Masses 1, 4 and 10 with charges 1, 1 and 1 in a 3D trap, at coupling 0.2

In the 3D continuum (ħ = 1), with no exchange symmetry imposed,
H = p₁²/2 + p₂²/8 + p₃²/20 + r₁²/2 + r₂²/2 + r₃²/2 + 0.2/r₁₂ + 0.2/r₁₃ + 0.2/r₂₃.
Bound the lowest energy E.

Final and intermediate bounds are rounded outwards (lower ones down, upper ones up), with their coefficients rounded in the safe direction. Gaps come from the printed bounds.

1. No repulsion. Dropping the positive repulsion leaves independent oscillators, so E ≥ (3/2)(1 + 1/2 + √10/10) ≥ 2.7243.

2. Tangents. By convexity in r², g/r ≥ 3g/(2d) − gr²/(2d³):
d = 1.6: 0.2/r₁₂ ≥ 0.1875 − 0.049r₁₂²/2
d = 1.5: 0.2/r₁₃ ≥ 0.2 − 0.060r₁₃²/2
d = 1.2: 0.2/r₂₃ ≥ 0.25 − 0.116r₂₃²/2
The potential is then at least 0.6375 + Σ Kᵢⱼrᵢ·rⱼ/2, with K = [0.891, 0.049, 0.06; 0.049, 0.835, 0.116; 0.06, 0.116, 0.824].

3. A sum of squares. For symmetric B and the mass matrix M, Σ ‖(∇ⱼ + (Br)ⱼ)ψ‖²/(2mⱼ) ≥ 0 says that the kinetic energy plus r·BM⁻¹Br/2 is at least (3/2)Σ Bᵢᵢ/mᵢ. B = [0.93, 0.03, 0.05; 0.03, 1.8, 0.16; 0.05, 0.16, 2.82] leaves
K − BM⁻¹B = [0.025625, 0.0068, −0.0018; 0.0068, 0.02154, −0.00262; −0.0018, −0.00262, 0.01986],
which is diagonally dominant, hence nonnegative. Dropping it, E ≥ 0.6375 + (3/2)(0.93 + 1.8/4 + 2.82/10) = 3.1305.

4. A Gaussian trial state. In exp(−r·Cr/20), ⟨pᵢ²⟩ = 0.15Cᵢᵢ, and each Cartesian component has the covariance 5C⁻¹. A component of rᵢⱼ has the variance σ² = 5(C⁻¹ᵢᵢ + C⁻¹ⱼⱼ − 2C⁻¹ᵢⱼ), and ⟨1/rᵢⱼ⟩ = √(2/π)/σ. Take C = [9, 0, 1; 0, 18, 2; 1, 2, 28], whose leading minors are 9, 162, 4482, with C⁻¹ = [500, 2, −18; 2, 251, −18; −18, −18, 162]/4482.
Kinetic energy: 0.075(9 + 18/4 + 28/10) = 1.2225
Trap: (15/2)(500 + 251 + 162)/4482 ≤ 1.52778
Repulsion: √(1792.8/π)·(0.2/√747 + 0.2/√698 + 0.2/√449) ≤ 0.58113
So E ≤ 1.2225 + 1.52778 + 0.58113 ≤ 3.3315.

Result: 3.1305 ≤ E ≤ 3.3315. The gap is 33.1% of the trial energy's rise above step 1, 0.6072.

Second case. With no exchange symmetry imposed,
H = p₁²/2 + p₂²/8 + p₃²/20 + r₁²/2 + r₂²/2 + r₃²/2 + 0.5/r₁₂ + 0.5/r₁₃ + 0.5/r₂₃.

1. No repulsion. Dropping the positive repulsion leaves independent oscillators, so E ≥ (3/2)(1 + 1/2 + √10/10) ≥ 2.724.

2. Tangents. By convexity in r², g/r ≥ 3g/(2d) − gr²/(2d³):
d = 1.7: 0.5/r₁₂ ≥ 0.4411 − 0.102r₁₂²/2
d = 1.6: 0.5/r₁₃ ≥ 0.4687 − 0.123r₁₃²/2
d = 1.3: 0.5/r₂₃ ≥ 0.5769 − 0.228r₂₃²/2
The potential is then at least 1.4867 + Σ Kᵢⱼrᵢ·rⱼ/2, with K = [0.775, 0.102, 0.123; 0.102, 0.67, 0.228; 0.123, 0.228, 0.649].

3. A sum of squares. B = [0.87, 0.08, 0.1; 0.08, 1.61, 0.34; 0.1, 0.34, 2.45] leaves
K − BM⁻¹B = [0.0155, −0.0032, 0.0047; −0.0032, 0.004015, −0.00015; 0.0047, −0.00015, 0.00985],
which is diagonally dominant, hence nonnegative. Dropping it, E ≥ 1.4867 + (3/2)(0.87 + 1.61/4 + 2.45/10) ≥ 3.762.

4. A Gaussian trial state. Take C = [8, 1, 1; 1, 15, 4; 1, 4, 23], whose leading minors are 8, 119, 2602, with C⁻¹ = [329, −19, −11; −19, 183, −31; −11, −31, 119]/2602.
Kinetic energy: 0.075(8 + 15/4 + 23/10) ≤ 1.0538
Trap: (15/2)(329 + 183 + 119)/2602 ≤ 1.8188
Repulsion: √(1040.8/π)·(0.5/√550 + 0.5/√470 + 0.5/√364) ≤ 1.2849
So E ≤ 1.0538 + 1.8188 + 1.2849 ≤ 4.158.

Result: 3.762 ≤ E ≤ 4.158. The gap is 27.6% of the trial energy's rise above step 1, 1.434.

Third case. With no exchange symmetry imposed,
H = p₁²/2 + p₂²/8 + p₃²/20 + r₁²/2 + r₂²/2 + r₃²/2 + 1/r₁₂ + 1/r₁₃ + 1/r₂₃.

1. No repulsion. As in the last case.

2. Tangents. By convexity in r², g/r ≥ 3g/(2d) − gr²/(2d³):
d = 1.8: 1/r₁₂ ≥ 0.8333 − 0.172r₁₂²/2
d = 1.7: 1/r₁₃ ≥ 0.8823 − 0.204r₁₃²/2
d = 1.5: 1/r₂₃ ≥ 1 − 0.297r₂₃²/2
The potential is then at least 2.7156 + Σ Kᵢⱼrᵢ·rⱼ/2, with K = [0.624, 0.172, 0.204; 0.172, 0.531, 0.297; 0.204, 0.297, 0.499].

3. A sum of squares. B = [0.78, 0.14, 0.19; 0.14, 1.38, 0.49; 0.19, 0.49, 1.99] leaves
K − BM⁻¹B = [0.00709, 0.00519, 0.00084; 0.00519, 0.01129, 0.00384; 0.00084, 0.00384, 0.006865],
which is diagonally dominant, hence nonnegative. Dropping it, E ≥ 2.7156 + (3/2)(0.78 + 1.38/4 + 1.99/10) ≥ 4.701.

4. A Gaussian trial state. Take C = [8, 2, 2; 2, 13, 5; 2, 5, 19], whose leading minors are 8, 100, 1688, with C⁻¹ = [222, −28, −16; −28, 148, −36; −16, −36, 100]/1688.
Kinetic energy: 0.075(8 + 13/4 + 19/10) ≤ 0.9863
Trap: (15/2)(222 + 148 + 100)/1688 ≤ 2.0883
Repulsion: √(675.2/π)·(1/√426 + 1/√354 + 1/√320) ≤ 2.3091
So E ≤ 0.9863 + 2.0883 + 2.3091 ≤ 5.384.

Result: 4.701 ≤ E ≤ 5.384. The gap is 25.7% of the trial energy's rise above step 1, 2.66.